Intermediate Hamiltonians for a Coulomb potential with an exponential well in two dimensions

In the continuum in two dimensions, H = −½∇² + V(r) in atomic units, with V(r) = −1/r − 0.5e^(−0.25r). Bound the lowest level E with |m| = 1 and with |m| = 2, by splitting off a solvable Coulomb Hamiltonian H₀ and projecting the rest on N functions. Errors, in brackets, are relative to the binding energy.

Bounds are rounded outwards (lower ones down, upper ones up), and the Sturmians' κ and Z in the safe direction. Errors come from the printed numbers.

Write H = H₀ + W with W > 0. By Cauchy–Schwarz, W ≥ Σ|i⟩(B⁻¹)ᵢⱼ⟨j| for any N functions, where Bᵢⱼ = ⟨i|1/W|j⟩. Bazley takes H₀'s lowest eigenstates, so the levels are bounded below by those of an N×N matrix, but capped at the first level of H₀ that is left out. Ritz's upper bound uses ⟨i|W|j⟩ in place of B⁻¹. Integrals and eigenvalues are enclosed in interval arithmetic, and errors are measured from the middle of a validated node count's interval. The tables give that matrix's lowest eigenvalue, the cap, and the resulting bounds.

For |m| = 1, −0.49593938 < E < −0.49593937, and the next level is between −0.1937 and −0.1936. The base potential −1.8/r leaves W = 0.8/r − 0.5e^(−0.25r). H₀'s levels begin −0.72, −0.2592 and −162/1225, and its first two reduced radial functions are r^(3/2) e^(−6r/5) and (1 − 12r/25)r^(3/2) e^(−18r/25). In the first, ⟨1/W⟩ ≈ 10.39588, whose inverse 0.0961920 replaces ⟨W⟩ = 59892496/197262025 ≈ 0.303619. For N = 2, with normalized functions, B ≈ [[10.3959, −9.66527], [−9.66527, 45.4414]] and B⁻¹ ≈ [[0.119902, 0.0255029], [0.0255029, 0.0274308]].
N | matrix's lowest | cap | lower | Ritz | lower, next level
1 | −0.6238 | −0.2592 | −0.624 (26%) | −0.416 (16%) | −0.260 (34%)
2 | −0.6019 | −162/1225 | −0.602 (21%) | −0.460 (7.2%) | −0.231 (19%)
3 | −0.5948 | −0.08 | −0.595 (20%) | −0.467 (5.8%) | −0.230 (19%)
4 | −0.5919 | −162/3025 | −0.592 (19%) | −0.469 (5.4%) | −0.230 (19%)
6 | −0.5895 | −0.0288 | −0.590 (19%) | −0.471 (5.0%) | −0.230 (19%)

The deeper base −7.3/r, tuned for N = 6, has the levels −5329/450, −4.2632 and −5329/2450. In its lowest state, ⟨1/W⟩ ≈ 0.0676116, whose inverse 14.7904 replaces ⟨W⟩ ≈ 19.9882. For N = 2, with normalized functions, B ≈ [[0.0676116, −0.0260090], [−0.0260090, 0.212064]] and B⁻¹ ≈ [[15.5227, 1.90381], [1.90381, 4.94905]].
N | matrix's lowest | cap | lower | Ritz | lower, next level
1 | 2.948 | −4.2632 | −4.27 (761%) | 8.15 (1740%) | −4.27 (2110%)
2 | −0.2389 | −5329/2450 | −2.18 (340%) | −0.080 (84%) | −2.18 (1030%)
3 | −0.48653 | −5329/4050 | −1.316 (165%) | −0.472 (4.8%) | −1.32 (582%)
4 | −0.49797 | −5329/6050 | −0.881 (78%) | −0.4940 (0.39%) | −0.881 (355%)
6 | −0.498003 | −0.473689 | −0.4981 (0.44%) | −0.4941 (0.37%) | −0.474 (145%)
The cap sets the lower bound on E at N = 1, 2, 3 and 4.

Bound Coulomb states are not complete, but the Sturmians Sₙ, which are r^(3/2) e^(−κr) times Laguerre polynomials orthonormal in the weight 1/r, are. With a base −Z/r, they make H₀ + ½κ² diagonal, with entries κ(n + 1.5) − Z for n = 0, 1, …. Projecting W on Sₙ/r then proves E ≥ −½κ² if that diagonal plus B⁻¹ is positive, and no omitted entry is negative. Any Z ≥ 1.8 keeps W positive, and Z is taken about as large as the omitted entries allow. The Ritz column uses its own κ, at which −½κ² is its result. For N = 1, κ = 0.99648 and Z = 2.49 give the entries −0.99528 and 0.0012, and B⁻¹ ≈ 0.9952844 lifts the first to 4.4×10⁻⁶. For N = 2, κ = 0.995957 and Z = 3.4 give the entries −1.9060645, −0.9101075 and 0.0858495. Then B ≈ [[0.52159616, −0.041042341], [−0.041042341, 0.54557527]], and the sum [[0.02254367, 0.1450846], [0.1450846, 0.9337345]] has determinant 2.6×10⁻⁷.
N | κ | Z | lower | Sturmian Ritz | time
1 | 0.99648 | 2.49 | −0.49649 (0.11%) | −0.481 (3.0%) | 70 ms
2 | 0.995957 | 3.4 | −0.495966 (0.0054%) | −0.49547 (0.095%) | 0.2 s
3 | 0.9959323 | 4.4 | −0.4959406 (0.00025%) | −0.4959352 (0.00084%) | 0.2 s
From below, one Sturmian beats the best result with six bound states.

For |m| = 2, −0.223926233 < E < −0.223926231, and the next level is between −0.09133 and −0.09132. With the base −1.8/r, H₀'s levels begin −0.2592, −162/1225 and −0.08, and its first two reduced radial functions are r^(5/2) e^(−18r/25) and (1 − 36r/175)r^(5/2) e^(−18r/35). In the first, ⟨1/W⟩ ≈ 42.3788, whose inverse 0.0235967 replaces ⟨W⟩ ≈ 0.0390516. For N = 2, with normalized functions, B ≈ [[42.3788, −0.780556], [−0.780556, 27.8473]] and B⁻¹ ≈ [[0.0236089, 0.000661754], [0.000661754, 0.0359287]].
N | matrix's lowest | cap | lower | Ritz | lower, next level
1 | −0.2356 | −162/1225 | −0.236 (5.4%) | −0.2201 (1.7%) | −0.1323 (45%)
2 | −0.2356 | −0.08 | −0.236 (5.4%) | −0.2207 (1.4%) | −0.0964 (5.6%)
3 | −0.2355 | −162/3025 | −0.236 (5.4%) | −0.2210 (1.3%) | −0.0963 (5.4%)
4 | −0.2354 | −162/4225 | −0.236 (5.4%) | −0.2211 (1.3%) | −0.0963 (5.4%)
6 | −0.2353 | −162/7225 | −0.236 (5.4%) | −0.2213 (1.2%) | −0.0962 (5.3%)

The deeper base −5.5/r, tuned for N = 6, has the levels −2.42, −121/98 and −121/162. In its lowest state, ⟨1/W⟩ ≈ 0.342149, whose inverse 2.92270 replaces ⟨W⟩ ≈ 3.60110. For N = 2, with normalized functions, B ≈ [[0.3421488, −0.1250597], [−0.1250597, 0.7888444]] and B⁻¹ ≈ [[3.10248, 0.491853], [0.491853, 1.34565]].
N | matrix's lowest | cap | lower | Ritz | lower, next level
1 | 0.5027 | −121/98 | −1.24 (454%) | 1.19 (631%) | −1.24 (1260%)
2 | −0.1721 | −121/162 | −0.747 (234%) | −0.138 (38%) | −0.747 (718%)
3 | −0.223062 | −0.5 | −0.500 (123%) | −0.2221 (0.82%) | −0.500 (447%)
4 | −0.2239700 | −121/338 | −0.358 (60%) | −0.223875 (0.023%) | −0.358 (292%)
6 | −0.2239706 | −121/578 | −0.223971 (0.020%) | −0.223878 (0.022%) | −0.210 (130%)
The cap sets the lower bound on E at N = 1, 2, 3 and 4.

With Sturmians, the entries are κ(n + 2.5) − Z. For N = 1, κ = 0.6708 and Z = 2.34 give the entries −0.663 and 0.0078, and B⁻¹ ≈ 0.663017 lifts the first to 0.000017. For N = 2, κ = 0.66934 and Z = 3 give the entries −1.32665, −0.65731 and 0.01203. Then B ≈ [[0.75368844, −0.0084760047], [−0.0084760047, 0.70345293]], and the sum [[0.00033801, 0.015989], [0.015989, 0.76444]] has determinant 2.7×10⁻⁶.
N | κ | Z | lower | Sturmian Ritz | time
1 | 0.6708 | 2.34 | −0.2250 (0.48%) | −0.2227 (0.55%) | 50 ms
2 | 0.66934 | 3 | −0.224009 (0.037%) | −0.2227 (0.55%) | 0.1 s
3 | 0.66923 | 3.6 | −0.2239344 (0.0036%) | −0.22376 (0.074%) | 0.2 s
4 | 0.66921841 | 4.3 | −0.22392665 (0.00019%) | −0.2239202 (0.0027%) | 0.3 s
From below, three Sturmians beat the best result with six bound states.